Stacking of close-packed layers, with J₁, J₂, J₃ and K

An infinite stack of close-packed layers has each layer in position A, B or C, unlike the one below. Let σᵢ = +1 if the step to layer i is A→B, B→C or C→A, and −1 otherwise. The energy is the sum over i of w = −J₁σᵢ₋₁σᵢ − J₂σᵢ₋₂σᵢ − J₃σᵢ₋₃σᵢ − Kσᵢ₋₄σᵢ₋₃σᵢ₋₁σᵢ. Bound the least energy per layer, E₀, over all sequences, for (J₁, J₂, J₃, K) = (−4, 4, −1, −4), (−1, 1, 1, 2) and (6, −9, −8, −2).

Call a layer h if its two neighbours have the same position, and c otherwise. Then σ changes sign exactly at the h layers, so the letters fix every term. A sequence is a walk v → v′ on 8 states, the last three symbols, and w(x) is the cost of appending x. For any function u, u(v′) − u(v) telescopes, so E₀ ≥ min [w + u(v′) − u(v)] over all steps. Any cycle's mean cost is an upper bound, and the best u reaches the minimum mean cycle.

For (−4, 4, −1, −4), no step is cheaper than appending h to chh, so E₀ ≥ −4 − 4 − 1 − 4 = −13. Howard's policy iteration chooses one step p from each state, at first the cheapest. It keeps the best cycle, reroutes the states that miss it, and solves u(v) = w − (cycle mean) + u(v′) along p. The next round takes the steps of least w + u(v′). The table gives each round's p, after rerouting, and its u.

v | w(c) | w(h) | p₁ | u₁ | p₂ | u₂
ccc | 5 | −5 | h | −14 | h | 0
cch | 11 | −11 | h | −14 | h | −1/3
chc | 3 | −3 | h | −4 | h | 10
chh | 13 | −13 | h | −8 | h | 16/3
hcc | −3 | 3 | c | −12 | c | 7/3
hch | 3 | −3 | h | −6 | h | 23/3
hhc | −5 | 5 | c | −12 | c | 8/3
hhh | 5 | −5 | h | 0 | c | 13

Gaps are relative to the full range of the energy per layer, from the minimum to the maximum mean cycle, 11.
Round 1: repeating (h) = 2H gives E₀ ≤ −5. The worst step, hhh → hhc, gives E₀ ≥ 5 − 12 = −7, a gap of 18%.
Round 2: repeating (hhhccc) = 12H gives E₀ ≤ −16/3. Take u = u₂. Then no excess Δ = w + u(v′) − u(v) + 16/3 is negative:

v | u | Δ(c) | Δ(h)
ccc | 0 | 31/3 | 0
cch | −1/3 | 80/3 | 0
chc | 10 | 2/3 | 0
chh | 16/3 | 47/3 | 0
hcc | 7/3 | 0 | 17/3
hch | 23/3 | 32/3 | 0
hhc | 8/3 | 0 | 46/3
hhh | 13 | 0 | 1/3

Δ vanishes along hhh → hhc → hcc → ccc → cch → chh → hhh, which repeats (ccchhh), the polytype 12H with layers ABCABABACBAB, so E₀ = (3K − J₂)/3 = −16/3. No other cycle ties. A cheapest fault, …(ccchhh) h (ccchhh)…, pays 1/3 on hhh → hhh. Now vary J₃ alone. As E₀ is concave, certificates at the crossings and limits (not shown) prove the whole table.

a ground state | E₀ | range
(h) = 2H | J₃ − 4 | J₃ ≤ −4/3
(ccchhh) = 12H | −16/3 | −4/3 ≤ J₃ ≤ 20/3
(chhh) = 8H | (−4 − J₃)/2 | 20/3 ≤ J₃ ≤ 12
(c) = 3C | 4 − J₃ | J₃ ≥ 12

For (−1, 1, 1, 2), no step is cheaper than appending h to hch, so E₀ ≥ −1 − 1 − 1 − 2 = −5.

v | w(c) | w(h) | p₁ | u₁
ccc | −3 | 3 | c | 0
cch | 1 | −1 | c | 10
chc | −1 | 1 | c | 6
chh | −1 | 1 | c | 12
hcc | 1 | −1 | c | 4
hch | 5 | −5 | h | 10
hhc | 3 | −3 | c | 10
hhh | 3 | −3 | c | 16

Round 1: repeating (c) = 3C gives E₀ ≤ −3. Take u = u₁. Then no excess Δ = w + u(v′) − u(v) + 3 is negative:

v | u | Δ(c) | Δ(h)
ccc | 0 | 0 | 16
cch | 10 | 0 | 4
chc | 6 | 0 | 8
chh | 12 | 0 | 8
hcc | 4 | 0 | 8
hch | 10 | 4 | 0
hhc | 10 | 0 | 0
hhh | 16 | 0 | 0

Δ vanishes along ccc → ccc, which repeats (c), the polytype 3C with layers ABC, so E₀ = −J₁ − J₂ − J₃ − K = −3. The only other such cycles, (h) = 2H and (chh) = 9R, share no state with it or each other, so there is no residual entropy. Now vary J₂ alone.

a ground state | E₀ | range
(ch) = 4H | 2 + J₂ | J₂ ≤ −8
(chh) = 9R | (J₂ − 10)/3 | −8 ≤ J₂ ≤ 1
(c) = 3C | −2 − J₂ | J₂ ≥ 1

For (6, −9, −8, −2), no step is cheaper than appending c to hch, so E₀ ≥ −6 − 9 − 8 − 2 = −25.

v | w(c) | w(h) | p₁ | u₁
ccc | 13 | −13 | h | −2
cch | −21 | 21 | c | 0
chc | −3 | 3 | c | 10
chh | −5 | 5 | c | 12
hcc | 9 | −9 | h | 2
hch | −25 | 25 | c | −4
hhc | −7 | 7 | c | 6
hhh | −9 | 9 | c | 8

Round 1: repeating (cch) = 6H gives E₀ ≤ −11. Take u = u₁. Then no excess Δ = w + u(v′) − u(v) + 11 is negative:

v | u | Δ(c) | Δ(h)
ccc | −2 | 24 | 0
cch | 0 | 0 | 44
chc | 10 | 0 | 0
chh | 12 | 0 | 12
hcc | 2 | 16 | 0
hch | −4 | 0 | 52
hhc | 6 | 0 | 8
hhh | 8 | 0 | 20

Δ vanishes along hch → chc → hch, which repeats (ch), the polytype 4H with layers ABCB, so E₀ = J₂ + K = −11. Other cycles, such as (cch) = 6H, have no excess either. In all, 5 steps on 4 states lie on such cycles. The largest eigenvalue of their adjacency matrix is the root 1.3247 of x³ − x − 1, whose logarithm, 0.281, is the residual entropy per layer. Now vary J₂ alone.

a ground state | E₀ | range
(ch) = 4H | J₂ − 2 | J₂ ≤ −9
(cch) = 6H | (J₂ − 24)/3 | −9 ≤ J₂ ≤ 3
(ccch) = 8H | −7 | 3 ≤ J₂ ≤ 7
(h) = 2H | −J₂ | J₂ ≥ 7